Rotational levels of ¹¹⁵In¹³⁰Te up to J = 80

For the ²Σ⁺ state of ¹¹⁵In¹³⁰Te, with electron spin ignored, let ρ = r/(2.605 Å) > 0 be the scaled bond length and z = 1 − 1/ρ. At rotational quantum number J, in cm⁻¹,

H_J = 0.04074(−d²/dρ² + J(J + 1)/ρ²) + V, V = 248400z² − 497000z³ − 175000z⁴ + 1061000z⁵ + 25000000z⁶.

The constant B = 0.04074 belongs to the reduced mass 60.973 u. V was fitted to CCSD(T)/def2-TZVPP energies from 2.44 to 2.92 Å (rms error 0.7 cm⁻¹ about its unrounded minimum) and made to keep a single well outside that range; the rounded numbers define H_J.

Bound the lowest eigenvalue E(J) for J ≤ 80, and the rotational constant B₀ = 0.04074⟨1/ρ²⟩ of the J = 0 state. All claims are about this model, not about experiment.

Bounds, including the coefficients of linear ones, the range of B₀'s percentage change and any figure marked "at least", are rounded outwards (lower ones down, upper ones up). Gaps and percentages come from the printed numbers.

By Sturm's theorem V ≥ 184900z² for all z < 1. The right side is Kratzer's potential, 184900/ρ² − 369800/ρ + 184900. Its 1/ρ² term joins the centrifugal one, leaving a Coulomb problem at any J. With g = 184900/0.04074 = 4538537.06 and n = ½ + √(g + (J + ½)²),

E(J) ≥ 184900·(1 − g/n²).

At J = 0, n = 2130.884311 and E ≥ 86.7; at J = 80, n = 2132.404621 and E ≥ 350.2. The curve 186000(z − 0.0005)² − 1, also under V and with its own g = 4565537.56, gives a lower bound β on the next level when n is raised by 1.

Trial functions ρ^p exp(−bρ) have rational moments. For J = 0 take p = 2465.5 and b = 2463, so that (4931 − k)⟨zᵏ⁺¹⟩ = (5 − 2k)⟨zᵏ⟩ + k⟨zᵏ⁻¹⟩ and ⟨z⟩ = 0.00101, ⟨z²⟩ = 0.000203457, ⟨z³⟩ = 4.527×10⁻⁷, ⟨z⁴⟩ = 1.24×10⁻⁷, ⟨z⁵⟩ = 2.92×10⁻¹⁰ and ⟨z⁶⟩ = 1.25×10⁻¹⁰. The kinetic energy is 0.04074·2463²/4930 = 50.1306 and ⟨V⟩ = 50.5387 − 0.2250 − 0.0217 + 0.0003 + 0.0031. The sum ε, rounded up below, is an upper bound, and with the variance σ² Temple's lower bound is ε − σ²/(β − ε).

J | Kratzer's bound | p | b | ε | σ² | β | Temple's bound
0 | 86.7 | 2465.5 | 2463 | 100.427 | 12.3 | 259.6 | 100.349
20 | 103.8 | 2462.7 | 2460 | 117.505 | 12.3 | 276.6 | 117.426
40 | 153.5 | 2463.2 | 2460 | 167.100 | 12.3 | 326.2 | 167.022
60 | 235.6 | 2464 | 2460 | 249.173 | 12.2 | 408.1 | 249.095
80 | 350.2 | 2459.1 | 2454 | 363.658 | 12.3 | 522.4 | 363.580

At J = 80 the gap between the bounds, relative to the rotational energy 263.2, is 5.1% with Kratzer's curve (200 ms) and 0.030% with Temple's (80 ms, given β). Mixing in the powers ρ^(p−2) to ρ^(p+2) gives [363.637354, 363.637402], or 1.8×10⁻⁵% (5 ms, given β, p and b), and with ρ^(p−4) to ρ^(p+4) the gap is 7.6×10⁻⁷% (6 ms). Those nine functions give 100.405713 ≤ E(0) ≤ 100.405714, 117.484113 ≤ E(20) ≤ 117.484114, 167.079376 ≤ E(40) ≤ 167.079377, 249.152194 ≤ E(60) ≤ 249.152195 and 363.637394 ≤ E(80) ≤ 363.637396.

H_J is linear in λ = J(J + 1), so E is a minimum of linear functions and concave in λ. It lies above the chord from λ = 0 to 6480, and below the line given by the J = 0 trial function, whose ⟨1/ρ²⟩ is 4926²/(4931·4930). For all 81 values of J at once,

100.405 + 0.0406221λ ≤ E(J) ≤ 100.427 + 0.0406657λ.

At J = 40 (λ = 1640) this reads 167.025244 ≤ E ≤ 167.118748. The chord loses 0.054 there, against 14 for Kratzer's curve.

B₀ is the slope at λ = 0, so it lies between the slopes of the chords on either side. The operator is just as well defined for the unphysical λ = ±¼. Thirteen functions give E ≥ 100.39554747079 at λ = −¼, E ≤ 100.40571388929 at 0 and E ≥ 100.41588030693 at ¼, so 0.0406656705 ≤ B₀ ≤ 0.0406656740. Zero-point motion thus changes the rotational constant of ¹¹⁵In¹³⁰Te by −0.1825% to −0.1824%. Dunham's first-order estimate, with ω = 2√(0.04074·248400) and a₁ = −497000/248400 − 2, is B + 3B²(1 + a₁)/ω = 0.0406657349, too high by at least 6.0×10⁻⁸.

Concavity also makes the rigid rotor E(0) + B₀λ an upper bound. Its certified excess, beside the usual centrifugal estimate (0.04074²/248400)λ², is:

J | excess | estimate
20 | [0.0011806, 0.0011841] | 0.00117866
40 | [0.0180356, 0.0180434] | 0.0179712
60 | [0.089872, 0.089887] | 0.089506
80 | [0.281861, 0.281888] | 0.28057

At J = 80 the estimate is too low by at least 0.0012.

Gaps and ratios use the printed bounds unless stated. Intermediate decimals and uncertified values are each rounded from full precision.